The ground-state spin of spins 1 and 3/2 on a square cupola

Sites 1…8 have spin s = 1; sites 9, 10, 11, 12 have spin s = 3/2. H = Σ J Sᵢ·Sⱼ over 20 bonds:
J = 2 on 1–2, 1–8, 1–9, 2–3, 2–9, 3–4, 3–10, 4–5, 4–10, 5–6, 5–11, 6–7, 6–11, 7–8, 7–12, 8–12
J = 1 on 9–10, 9–12, 10–11, 11–12
Without diagonalizing, which total spin from 0 to 14 has the least energy E(S)? M is the total Sᶻ.

Bounds are rounded outwards (lower ones down, upper ones up). Differences and the percentage come from the printed bounds.

Lieb–Mattis fails on the loop 1–2–9–1, with its 3 antiferromagnetic bonds. A best collinear state turns 3, 4, 7, 8, 9, 11 down and frustrates 1–2, 3–4, 5–6, 7–8, for an energy −49 + 2×8 = −33 and |M| = 0.

S(A) sums the spins on the sites A, and a ⊗ b → c gives the sizes of two spins and of their sum. In a coupled state Sᵢ acts as gᵢS(A) (projection theorem), with g = 1 at first. Joining A to B adds the energy K times the product S(A)·S(B), where K = Σ J gᵢgⱼ over the bonds between them:
  Align S(1,12) to 5/2: g = 2/5 for s = 1 and 3/5 for s = 3/2.
  Align S(3,9) to 5/2: g = 2/5 for s = 1 and 3/5 for s = 3/2.
  Align S(5,10) to 5/2: g = 2/5 for s = 1 and 3/5 for s = 3/2.
  Align S(7,11) to 5/2: g = 2/5 for s = 1 and 3/5 for s = 3/2.
  S(1,12) with S₈, 5/2 ⊗ 1 → 3/2: product (3.75 − 8.75 − 2)/2 = −3.5, K = 2×(2/5) + 2×(3/5) = 2, energy −7; g scales by (8.75 − 3.5)/3.75 = 7/5 and −2/5.
  S₄ with S(5,10), 1 ⊗ 5/2 → 3/2: product (3.75 − 2 − 8.75)/2 = −3.5, K = 2×(2/5) + 2×(3/5) = 2, energy −7; g scales by (2 − 3.5)/3.75 = −2/5 and 7/5.
  S(1,8,12) with S(4,5,10), 3/2 ⊗ 3/2 → 3: product (12 − 3.75 − 3.75)/2 = 2.25, K = 0, energy 0; g scales by 1/2 and 1/2.
  S₂ with S(3,9), 1 ⊗ 5/2 → 3/2: product (3.75 − 2 − 8.75)/2 = −3.5, K = 2×(2/5) + 2×(3/5) = 2, energy −7; g scales by (2 − 3.5)/3.75 = −2/5 and 7/5.
  S(1,4,5,8,10,12) with S(2,3,9), 3 ⊗ 3/2 → 3/2: product (3.75 − 12 − 3.75)/2 = −6, K = 2×(−2/5)×(7/25) + 2×(7/25)×(21/25) + 2×(−1/5)×(14/25) + 2×(21/50)×(14/25) + 2×1×(21/50)×(21/25) = 1.1984, energy −7.1904; g scales by (12 − 6)/3.75 = 8/5 and −3/5.
  S(1…5,8,9,10,12) with S₆, 3/2 ⊗ 1 → 5/2: product (8.75 − 3.75 − 2)/2 = 1.5, K = 2×(56/125) = 0.896, energy 1.344; g scales by (3.75 + 1.5)/8.75 = 3/5 and 2/5.
  S(1…6,8,9,10,12) with S(7,11), 5/2 ⊗ 5/2 → 0: product (0 − 8.75 − 8.75)/2 = −8.75, K = 2×(168/625)×(3/5) + 2×(2/5)×(2/5) + 2×(2/5)×(3/5) + 2×(−24/125)×(2/5) + 2×1×(252/625)×(3/5) + 2×(2/5)×(252/625) = 5548/3125, energy −15.5344.
So min E ≤ −3×7 − 7.1904 + 1.344 − 15.5344 = −42.3808, with S = 0. A matrix-product state certifies E(0) ≤ −45.271. Any sector with a lower bound above that is out.

Split H − 5M into solvable pieces, whose minima add up to a lower bound. M′ is a piece's own M:
  2 S₁·S₈ − 2M′ is least at 1 ⊗ 1 → 0: 2×(−2) − 2×0 = −4; likewise S₂·S₃, S₄·S₅ and S₆·S₇
  S(1,2,9)² − 3M′ is least at spin 1/2: 0.75 − 3×(1/2) = −0.75; likewise S(3,4,10)², S(5,6,11)² and S(7,8,12)²
  S(9,11)·S(10,12) − 2M′ is least at 3 ⊗ 3 → 1: −11 − 2×1 = −13
The pieces' fields total 3 + 2 = 5 on every site. Subtract the squares' s(s+1) terms, 31. The sum is −4×4 − 4×0.75 − 13 − 31 = −63, so at M = S, E(S) ≥ −63 + 5S. That reaches −45.271 at S ≈ 3.55, and excludes S ≥ 4.

A moment bound minimizes ⟨H⟩ requiring only ⟨O†O⟩ ≥ 0 for spin polynomials O of a given degree (at degree 3, scalars and vectors on connected sites), and that S² acts as S(S+1) in the moments used. Optimality adds two facts about a sector's lowest state: ⟨[H, Sᵢ·Sⱼ×Sₖ]⟩ = 0, and ⟨[O, [H, O]]⟩ ≥ 0 for O = Σ c Sᵢ·Sⱼ. Certified bounds on E(S) (costs are for S = 0), with a dash where one wasn't run:
S | multiplets | degree 1 (12 moments, <0.1 s) ≥ | degree 2 (321, 0.3 s) ≥ | + optimality (321, 0.5 s) ≥ | + degree 3 (1602, 3 s) ≥ | trial ≤
0 | 9092 | −62.001 | −46.281 | −46.082 | −45.402 | −45.271
1 | 25,018 | −61.167 | −45.424 | −45.203 | −44.571 | −44.271
2 | 35,046 | −59.501 | −43.639 | – | – | –
3 | 37,716 | −57.001 | −40.930 | – | – | –
The spins not listed are already excluded.

Degree 1 removes none; degree 2 removes S = 2 and 3; optimality removes S = 1. E(0) is enclosed to 0.131 (0.29% of 45.271). So the ground state has S = 0, as the collinear state suggests. The lowest level of another spin lies between −44.571 + 45.271 = 0.7 and −44.271 + 45.402 = 1.131 higher.

Uncertified, symmetrized ⟨Sᵢ·Sⱼ⟩ at S = 0 in the last relaxation (trial state in brackets), for one bond of each symmetry class: 0.30 (0.37) on 1–2, −1.56 (−1.58) on 1–8, −1.62 (−1.64) on 1–9, −2.36 (−2.35) on 9–10.